Ising model on the fcc lattice, with J₁, J₂, J₃, W₁, W₂ and h

The infinite fcc lattice consists of the integer points (x, y, z) with x + y + z even, with metric R² = x² + y² + z². Each site has a spin σ = ±1, and H = Σ J σᵢσⱼ + Σ W σᵢσⱼσₖ − Σ h σᵢ, counting each pair once, with couplings labelled by symmetry class. W₁ acts on every image of the equilateral triangle (0,0,0), (1,1,0), (1,0,1) (8 per site). W₂ acts on every image of the right triangle (0,0,0), (2,0,0), (1,1,0) (12 per site).

class | R² | example | pairs per site
1 | 2 | (0,0,0) to (1,1,0) | 6
2 | 4 | (0,0,0) to (2,0,0) | 3
3 | 6 | (0,0,0) to (2,1,1) | 12

Bound the ground-state energy per site, E₀, for (J₁, J₂, J₃, W₁, W₂, h) = (3, −1, −3, 1, 1, 34) and (12, 4, 2, 1, 4, 62).

With spatial averages M = ⟨σ⟩, C = ⟨σᵢσⱼ⟩ and T = ⟨σᵢσⱼσₖ⟩, the energy per site is E = 6J₁C₁ + 3J₂C₂ + 12J₃C₃ + 8W₁T₁ + 12W₂T₂ − hM. An inequality that holds in every state of a small cluster can be averaged over all the cluster's symmetry images. That makes it a linear constraint on these moments in any configuration, periodic or not. Below, a, b, c, … are the values on a cluster's sites, in order, and brackets give the classes of their pairs. Each step adds a constraint that the last optimum violates, and minimizes E again. The steps were picked from a wider search, with the final certificate known.

For (3, −1, −3, 1, 1, 34), E = −34M + 18C₁ − 3C₂ − 36C₃ + 8T₁ + 12T₂. Term by term, E ≥ −111 at the moments (M, C₁, C₂, C₃, T₁, T₂) = (1, −1, 1, 1, −1, −1).
On the pair a (0,0,0), b (1,1,0) [in class 1], L₁ = ⟨(1−a)(1−b)⟩ = 1 − 2M + C₁ ≥ 0. It was −2 at the last optimum; now linear programming gives E ≥ −77 at (0, −1, 1, 1, −1, −1).
On the triangle a (2,0,0), b (1,1,0), c (0,−1,1) [ab in class 1; ac, bc in 3], ⟨(a+b−c)²⟩ = 3 + 2C₁ − 4C₃ ≥ 1, as the sum is odd, so L₂ = 1 + C₁ − 2C₃ ≥ 0. It was −2; now E ≥ −75 at (1, 1, 1, 1, −1, −1).
On (0,0,0), (1,1,0), (1,0,1), add these lines, whose means follow the arrows:
  −(a + b + c) → −3M
  −(ab + ac + bc) → −3C₁
  3abc → 3T₁
Over 2³ states the least sum is −3, so L₃ = 1 − M − C₁ + T₁ ≥ 0. It was −2; now E ≥ −59 at (1, 1, 1, 1, 1, −1).
On (0,0,0), (2,0,0), (1,1,0) [ab in class 2; abc in T₂], ⟨(1−a)(1+b)(1−c) + (1+a)(1−b)(1−c)⟩ = 2 − 2M − 2C₂ + 2T₂, so L₄ = 1 − M − C₂ + T₂ ≥ 0. It was −2; now E ≥ −53 at (1, 1, −1, 1, 1, −1).
On (0,0,0), (2,0,0), (1,2,1) [ab in 2; ac, bc in 3], (a+b−c)² ≥ 1 gives L₅ = 1 + C₂ − 2C₃ ≥ 0. It was −2; now E ≥ −145/3 at (1/3, −1/3, −1/3, 1/3, −1, −1).
On the tetrahedron a (0,−1,−1), b (2,0,0), c (1,1,0), d (1,0,1) [bc, bd, cd in 1; ab, ac, ad in 3], ⟨(b+c+d−a−1)²⟩ = 5 − 4M + 6C₁ − 6C₃ ≥ 1, so L₆ = 2 − 2M + 3C₁ − 3C₃ ≥ 0. It was −2/3; now E ≥ −469/11 at (5/11, −1/11, −5/11, 3/11, −7/11, −1).
On (0,0,0), (2,0,0), (1,1,0) [ac, bc in 1; ab in 2; abc in T₂], L₇ = ⟨(1−a)(1−b)(1+c)⟩ = 1 − M − 2C₁ + C₂ + T₂ ≥ 0. It was −8/11; now E ≥ −297/7 at (1/7, −1/7, −1/7, 3/7, −1, −1).
On the tetrahedron a (0,−1,−1), b (2,0,0), c (1,1,0), d (1,0,1), add:
  2a − (b + c + d) → −M
  bc + bd + cd → 3C₁
  −2(ab + ac + ad) → −6C₃
  bcd → T₁
Over 2⁴ states the least sum is −3, so L₈ = 3 − M + 3C₁ − 6C₃ + T₁ ≥ 0. It was −8/7; now E ≥ −121/3 at (1/3, −1/3, −1/3, 1/9, −1, −1).
On the regular octahedron a (1,0,−1), b (1,−1,0), c (0,0,0), d (2,0,0), e (1,1,0), f (1,0,1) [ab, ac, ad, ae, bc, bd, bf, ce, cf, de, df, ef in 1; af, be, cd in 2], ⟨(a+b+c+d+e+f−3)²⟩ = 15 − 36M + 24C₁ + 6C₂ ≥ 1, so L₉ = 7 − 18M + 12C₁ + 3C₂ ≥ 0. It was −4; now E ≥ −113/3 at (2/3, 1/3, 1/3, 5/9, 0, 0).
The certificate is E + 113/3 = (5/2)L₃ + (17/2)L₄ + L₆ + (7/2)L₇ + (11/2)L₈ + (2/3)L₉, in which no term is negative. From above, a search of periodic cells suggests σ = −1 only where 3x + 5y − z ≡ 0 mod 12 (6-site cell). Per cell 12 of 36, 6 of 18 and 16 of 72 pairs are antiparallel, which matches the optimum, so E₀ = −113/3.
Relative to the ordering energy (a uniformly random configuration’s energy minus this one’s), 113/3, the gap went 195%, 104%, 99%, 57%, 41%, 28%, 13%, 13%, 7.1%, 0, and dropping one constraint reopens it to 5.3% (L₃), 33% (L₄), 5.3% (L₇), 13% (L₈) or 7.1% (L₉). Dropping just L₆ costs nothing. As T₁ = −(3/8)L₃ + (3/8)L₄ − (11/4)L₆ − (3/8)L₇ + (11/8)L₈ + (1/4)L₉, any configuration within ε of E₀ has −(11/4)ε ≤ T₁ ≤ (3/8)ε.

For (12, 4, 2, 1, 4, 62), E = −62M + 72C₁ + 12C₂ + 24C₃ + 8T₁ + 48T₂. With L₁ to L₉, E ≥ −1228/9 at (−4/9, −1, −1, −1, −1, −1).
On (0,0,0), (1,1,0), (1,0,1) [all pairs in class 1], (a+b+c)² ≥ 1 gives L₁₀ = 1 + 3C₁ ≥ 0. It was −2; now E ≥ −346/3 at (1/15, −1/3, −3/5, −1, −1, −1).
On (0,0,0), (2,1,1) [in class 3], L₁₁ = ⟨(1−a)(1−b)⟩ = 1 − 2M + C₃ ≥ 0. It was −2/15; now E ≥ −1682/15 at (1/15, −1/3, −3/5, −13/15, −1, −1).
On the sites of L₅, (a+b+c)² ≥ 1 gives L₁₂ = 1 + C₂ + 2C₃ ≥ 0. It was −4/3; now E ≥ −706/7 at (1/7, −1/3, −1/7, −3/7, −1, −1).
On the square a (1,−1,0), b (0,0,0), c (2,0,0), d (1,1,0), add:
  a + b + c + d → 4M
  2(ab + ac + bd + cd) → 8C₁
  2(ad + bc) → 4C₂
  3(abc + abd + acd + bcd) → 12T₂
Over 2⁴ states the least sum is −4, so L₁₃ = 1 + M + 2C₁ + C₂ + 3T₂ ≥ 0. It was −8/3; now E ≥ −1474/21 at (5/21, −1/3, 3/7, −11/21, −1, −1/3).
On a (1,−1,0), b (0,0,0), c (2,0,0), d (1,1,0), e (1,0,1), add:
  −(a + b + c + d) − 4e → −8M
  2(ae + be + ce + de) + ab + ac + bd + cd → 12C₁
  −2(ad + bc) → −4C₂
  abe + ace + bde + cde → 4T₁
  4(ade + bce) + 3(abc + abd + acd + bcd) → 20T₂
Over 2⁵ states the least sum is −8, so L₁₄ = 2 − 2M + 3C₁ − C₂ + T₁ + 5T₂ ≥ 0. It was −18/7; now E ≥ −482/9 at (1/5, −1/3, 1/5, −3/5, 37/45, −11/45).
On (0,0,0), (1,1,0), (1,0,1) [all pairs in class 1; abc in T₁], L₁₅ = ⟨(1−a)(1−b)(1−c)⟩ = 1 − 3M + 3C₁ − T₁ ≥ 0. It was −64/45; now E ≥ −2678/51 at (7/51, −1/3, −3/17, −7/17, −7/17, −5/51).
On a cluster of 7 sites, optimized weights (not listed), checked on all 2⁷ states, give L₁₆ = 34 − 70M + 81C₁ + 12C₂ + 33C₃ + 12T₁ + 42T₂ ≥ 0. It was −1396/51; now E ≥ −106/3 at (1/3, 0, −1/3, 2/9, 0, −1/3).
The certificate is E + 106/3 = (383/176)L₇ + (19/264)L₉ + (433/176)L₁₃ + (139/88)L₁₄ + (203/88)L₁₅ + (8/11)L₁₆. Take σ = −1 only where 3x + 5y − z ≡ 0, 4 mod 12 (6-site cell). Per cell 18 of 36, 12 of 18 and 28 of 72 pairs are antiparallel, which matches the optimum, so E₀ = −106/3.
Relative to the ordering energy, 106/3, the gap went 286%, 226%, 217%, 185%, 99%, 52%, 49%, 0, and dropping one constraint reopens it to 7.3% (L₇), 0.12% (L₉), 20% (L₁₃), 6.6% (L₁₄), 7.2% (L₁₅) or 49% (L₁₆). The simpler choice of σ = −1 only where x − z ≡ 0 mod 3 (3-site cell) has moments (1/3, −1/9, 1/9, 1/3, −1/3, −1/9), so the certificate's nonzero terms are L₇ = 8/9, L₁₃ = 8/9 and L₁₆ = 16/3, and it lies (383/176)·(8/9) + (433/176)·(8/9) + (8/11)·(16/3) = 8 above the lower bound.

The searches whose results were kept took 0.7 s, with candidate clusters and inequalities already listed.